The cost of spin 41/2 in Tb²²⁺

In atomic units and in the continuum, 43 electrons around a fixed charge 65 have H = Σ (pᵢ²/2 − 65/rᵢ) + Σ 1/rᵢⱼ, with 903 pairs. E is the lowest energy, and E′ the lowest with 42 spins up and 1 down (total spin at least 41/2). Bound Δ = E′ − E.

Final and intermediate bounds are rounded outwards (lower ones down, upper ones up), with their coefficients rounded in the safe direction. Percentages come from the printed numbers.

1. Bare shells. Each spin has n² places at −4225/(2n²). Freely filled, the shells hold 2, 8, 18, 15. At spin 41/2 they hold 1, 4, 9, 16, 12 up and 1 down. Without repulsion,
E ≥ −(4225/2)·(2 + 8/4 + 18/9 + 15/16) = −468975/32 ≥ −14656,
E′ ≥ −(4225/2)·(2 + 4/4 + 9/9 + 16/16 + 12/25) = −23153/2 ≥ −11577.

2. Screened shells. Let v = δ/(e^(δr) − 1). Lowering the centrifugal 1/r² to v² + δv makes −65v solvable (Eckart), with levels −(65/n − nδ/2)²/2 for all ℓ < n. Once n²δ ≥ 130 a level counts as 0, which is higher. The two fillings give at least
S = −(65 − δ/2)² − 4(65/2 − δ)² − 9(65/3 − 3δ/2)² − (15/2)(65/4 − 2δ)² = −468975/32 + 2795δ/2 − 109δ²/2;
S′ = −(65 − δ/2)² − 2(65/2 − δ)² − (9/2)(65/3 − 3δ/2)² − 8(65/4 − 2δ)² = −21125/2 + 2015δ/2 − 355δ²/8, if δ ≥ 5.2, which unbinds n = 5 and leaves 12 of the 43 at zero energy.
A cloud with potential Q(1/r − v) turns p²/2 − 65/r into Q/65 of the screened operator plus 1 − Q/65 of the bare one, and each is filled separately.

3. Onsager's inequality. The kernel (1 − e^(−μr))/r < 1/r is positive definite, and completing its square about a potential u(r)/r with u(0) = 0 gives Σ 1/rᵢⱼ ≥ Σ u(rᵢ)/rᵢ − ½∫(u′² + u″²/μ²)dr − 43μ/2. For u = Q(1 − rv) the integral term is Q²(δ + δ³/(5μ²))(15 − π²)/36, and (15 − π²)/36 < 1/7. Here and below, the rows show each energy's best Q from a scan of integers, and one other.
Q = 43, μ = 1.7δ: E ≥ (43/65)S − (22/65)·14656 − (1849/7 + 1849/(35·1.7²) + 43·1.7/2)δ ≥ −14656 + 605.5δ − 36.06δ², at least −12115 for δ = 8.4.
Q = 49, μ = 1.9δ: E ≥ (49/65)S − (16/65)·14656 − (2401/7 + 2401/(35·1.9²) + 43·1.9/2)δ ≥ −14656 + 650.6δ − 41.09δ², at least −12081 for δ = 7.9.
Q = 43, μ = 1.7δ: E′ ≥ (43/65)S′ − (22/65)·11577 − (1849/7 + 1849/(35·1.7²) + 43·1.7/2)δ ≥ −10906 + 347.5δ − 29.36δ², at least −9878 for δ = 5.9.
Q = 48, μ = 1.8δ: E′ ≥ (48/65)S′ − (17/65)·11577 − (2304/7 + 2304/(35·1.8²) + 43·1.8/2)δ ≥ −10828 + 355.8δ − 32.77δ², at least −9863 for δ = 5.4.

4. Trial states. For this bound, take the fillings 1s² 2p⁶ 2s² 3d¹⁰ 3s² 3p⁶ 4f¹⁴ 4s¹ and 1s² 2p³ 2s¹ 3d⁵ 3s¹ 3p³ 4f⁷ 4s¹ 4p³ 4d⁵ 5g⁹ 5s¹ 5p², which needn't be the atom's own. Average over determinants and drop exchange. By Newton's theorem each pair repels by at most ⟨1/r⟩ of its later member, so each subshell sees a point charge Z* and can be hydrogenic. Within a nodeless one there is a further factor 1 − C(4n, 2n)/16ⁿ, at most 5/8 for 1s, 0.73 for 2p, 0.78 for 3d, 0.81 for 4f and 0.83 for 5g. Some combination of hydrogenic 2p, 3p, 4p and 5p is orthogonal to the 2p, 3p and 4p already chosen, and serves as 5p with energy at most −Z*²/50; likewise for 2s, 3s, 3p, 4s, 4p, 4d and 5s.
1s²: Z* = 65 − 5/16 = 64.6875, energy −2·64.6875²/2 ≤ −4184
2p⁶: Z* = 65 − 2 − 2.5·0.73 = 61.175, energy −6·61.175²/8 ≤ −2806
2s²: Z* = 65 − 8 − 0.5 = 56.5, energy −2·56.5²/8 ≤ −798
3d¹⁰: Z* = 65 − 10 − 4.5·0.78 = 51.49, energy −10·51.49²/18 ≤ −1472
3s²: Z* = 65 − 20 − 0.5 = 44.5, energy −2·44.5²/18 ≤ −220
3p⁶: Z* = 65 − 22 − 2.5 = 40.5, energy −6·40.5²/18 ≤ −546
4f¹⁴: Z* = 65 − 28 − 6.5·0.81 = 31.735, energy −14·31.735²/32 ≤ −440
4s¹: Z* = 65 − 42 = 23, energy −23²/32 ≤ −16
The sum gives E ≤ −10482.
1s²: Z* = 65 − 5/16 = 64.6875, energy −2·64.6875²/2 ≤ −4184
2p³ (3↑, 0↓): Z* = 65 − 2 − 0.73 = 62.27, energy −3·62.27²/8 ≤ −1454
2s¹ (1↑, 0↓): Z* = 65 − 5 = 60, energy −60²/8 = −450
3d⁵ (5↑, 0↓): Z* = 65 − 6 − 2·0.78 = 57.44, energy −5·57.44²/18 ≤ −916
3s¹ (1↑, 0↓): Z* = 65 − 11 = 54, energy −54²/18 = −162
3p³ (3↑, 0↓): Z* = 65 − 12 − 1 = 52, energy −3·52²/18 ≤ −450
4f⁷ (7↑, 0↓): Z* = 65 − 15 − 3·0.81 = 47.57, energy −7·47.57²/32 ≤ −495
4s¹ (1↑, 0↓): Z* = 65 − 22 = 43, energy −43²/32 ≤ −57
4p³ (3↑, 0↓): Z* = 65 − 23 − 1 = 41, energy −3·41²/32 ≤ −157
4d⁵ (5↑, 0↓): Z* = 65 − 26 − 2 = 37, energy −5·37²/32 ≤ −213
5g⁹ (9↑, 0↓): Z* = 65 − 31 − 4·0.83 = 30.68, energy −9·30.68²/50 ≤ −169
5s¹ (1↑, 0↓): Z* = 65 − 40 = 25, energy −25²/50 ≤ −12
5p² (2↑, 0↓): Z* = 65 − 41 − 0.5 = 23.5, energy −2·23.5²/50 ≤ −22
The sum gives E′ ≤ −8741.

Result: Δ ≥ 10482 − 9863 = 619 and Δ ≤ 12081 − 8741 = 3340. So the ground state of Tb²²⁺ has spin at most 39/2. The bare shells alone give Δ ≥ −1095, so the proof needs the screening. The interval from 619 to 3340 is 88.4% as wide as the bare value of Δ, which step 1 puts at 14656 − 11577 = 3079. A numerical mean field gives −11029 and −9127, so Δ ≈ 1902 (uncertified).

Second case. The cost of spin 41/2 in Np⁵⁰⁺. 43 electrons around a fixed charge 93 have H = Σ (pᵢ²/2 − 93/rᵢ) + Σ 1/rᵢⱼ, with 903 pairs.

1. Bare shells. Each spin has n² places at −8649/(2n²). Freely filled, the shells hold 2, 8, 18, 15. At spin 41/2 they hold 1, 4, 9, 16, 12 up and 1 down. Without repulsion,
E ≥ −(8649/2)·(2 + 8/4 + 18/9 + 15/16) = −960039/32 ≥ −30010,
E′ ≥ −(8649/2)·(2 + 4/4 + 9/9 + 16/16 + 12/25) ≥ −23700.

2. Screened shells. The two fillings give at least
S = −(93 − δ/2)² − 4(93/2 − δ)² − 9(31 − 3δ/2)² − (15/2)(93/4 − 2δ)² = −960039/32 + 3999δ/2 − 109δ²/2;
S′ = −(93 − δ/2)² − 2(93/2 − δ)² − (9/2)(31 − 3δ/2)² − 8(93/4 − 2δ)² = −43245/2 + 2883δ/2 − 355δ²/8, if δ ≥ 7.44, which unbinds n = 5 and leaves 12 of the 43 at zero energy.

3. Onsager's inequality. The kernel (1 − e^(−μr))/r < 1/r is positive definite, and completing its square about a potential u(r)/r with u(0) = 0 gives Σ 1/rᵢⱼ ≥ Σ u(rᵢ)/rᵢ − ½∫(u′² + u″²/μ²)dr − 43μ/2.
Q = 43, μ = 1.7δ: E ≥ (43/93)S − (50/93)·30010 − (1849/7 + 1849/(35·1.7²) + 43·1.7/2)δ ≥ −30010 + 605.5δ − 25.20δ², at least −26380 for δ = 12.
Q = 50, μ = 1.9δ: E ≥ (50/93)S − (43/93)·30010 − (2500/7 + 2500/(35·1.9²) + 43·1.9/2)δ ≥ −30010 + 657.2δ − 29.31δ², at least −26330 for δ = 11.
Q = 43, μ = 1.7δ: E′ ≥ (43/93)S′ − (50/93)·23700 − (1849/7 + 1849/(35·1.7²) + 43·1.7/2)δ ≥ −22740 + 347.5δ − 20.52δ², at least −21270 for δ = 8.5.
Q = 48, μ = 1.8δ: E′ ≥ (16/31)S′ − (15/31)·23700 − (2304/7 + 2304/(35·1.8²) + 43·1.8/2)δ ≥ −22630 + 355.8δ − 22.91δ², at least −21250 for δ = 7.8.

4. Trial states.
1s²: Z* = 93 − 5/16 = 92.6875, energy −2·92.6875²/2 ≤ −8590
2p⁶: Z* = 93 − 2 − 2.5·0.73 = 89.175, energy −6·89.175²/8 ≤ −5964
2s²: Z* = 93 − 8 − 0.5 = 84.5, energy −2·84.5²/8 ≤ −1785
3d¹⁰: Z* = 93 − 10 − 4.5·0.78 = 79.49, energy −10·79.49²/18 ≤ −3510
3s²: Z* = 93 − 20 − 0.5 = 72.5, energy −2·72.5²/18 ≤ −584
3p⁶: Z* = 93 − 22 − 2.5 = 68.5, energy −6·68.5²/18 ≤ −1564
4f¹⁴: Z* = 93 − 28 − 6.5·0.81 = 59.735, energy −14·59.735²/32 ≤ −1561
4s¹: Z* = 93 − 42 = 51, energy −51²/32 ≤ −81
The sum is −23639, and rounding up, E ≤ −23630.
1s²: Z* = 93 − 5/16 = 92.6875, energy −2·92.6875²/2 ≤ −8590
2p³ (3↑, 0↓): Z* = 93 − 2 − 0.73 = 90.27, energy −3·90.27²/8 ≤ −3055
2s¹ (1↑, 0↓): Z* = 93 − 5 = 88, energy −88²/8 = −968
3d⁵ (5↑, 0↓): Z* = 93 − 6 − 2·0.78 = 85.44, energy −5·85.44²/18 ≤ −2027
3s¹ (1↑, 0↓): Z* = 93 − 11 = 82, energy −82²/18 ≤ −373
3p³ (3↑, 0↓): Z* = 93 − 12 − 1 = 80, energy −3·80²/18 ≤ −1066
4f⁷ (7↑, 0↓): Z* = 93 − 15 − 3·0.81 = 75.57, energy −7·75.57²/32 ≤ −1249
4s¹ (1↑, 0↓): Z* = 93 − 22 = 71, energy −71²/32 ≤ −157
4p³ (3↑, 0↓): Z* = 93 − 23 − 1 = 69, energy −3·69²/32 ≤ −446
4d⁵ (5↑, 0↓): Z* = 93 − 26 − 2 = 65, energy −5·65²/32 ≤ −660
5g⁹ (9↑, 0↓): Z* = 93 − 31 − 4·0.83 = 58.68, energy −9·58.68²/50 ≤ −619
5s¹ (1↑, 0↓): Z* = 93 − 40 = 53, energy −53²/50 ≤ −56
5p² (2↑, 0↓): Z* = 93 − 41 − 0.5 = 51.5, energy −2·51.5²/50 ≤ −106
The sum is −19372, and rounding up, E′ ≤ −19370.

Result: Δ ≥ 23630 − 21250 = 2380 and Δ ≤ 26330 − 19370 = 6960. So the ground state of Np⁵⁰⁺ has spin at most 39/2. The bare shells alone give Δ ≥ −70, so the proof needs the screening. The interval from 2380 to 6960 is 72.6% as wide as the bare value of Δ, which step 1 puts at 30010 − 23700 = 6310. A numerical mean field gives −24583 and −20038, so Δ ≈ 4545 (uncertified).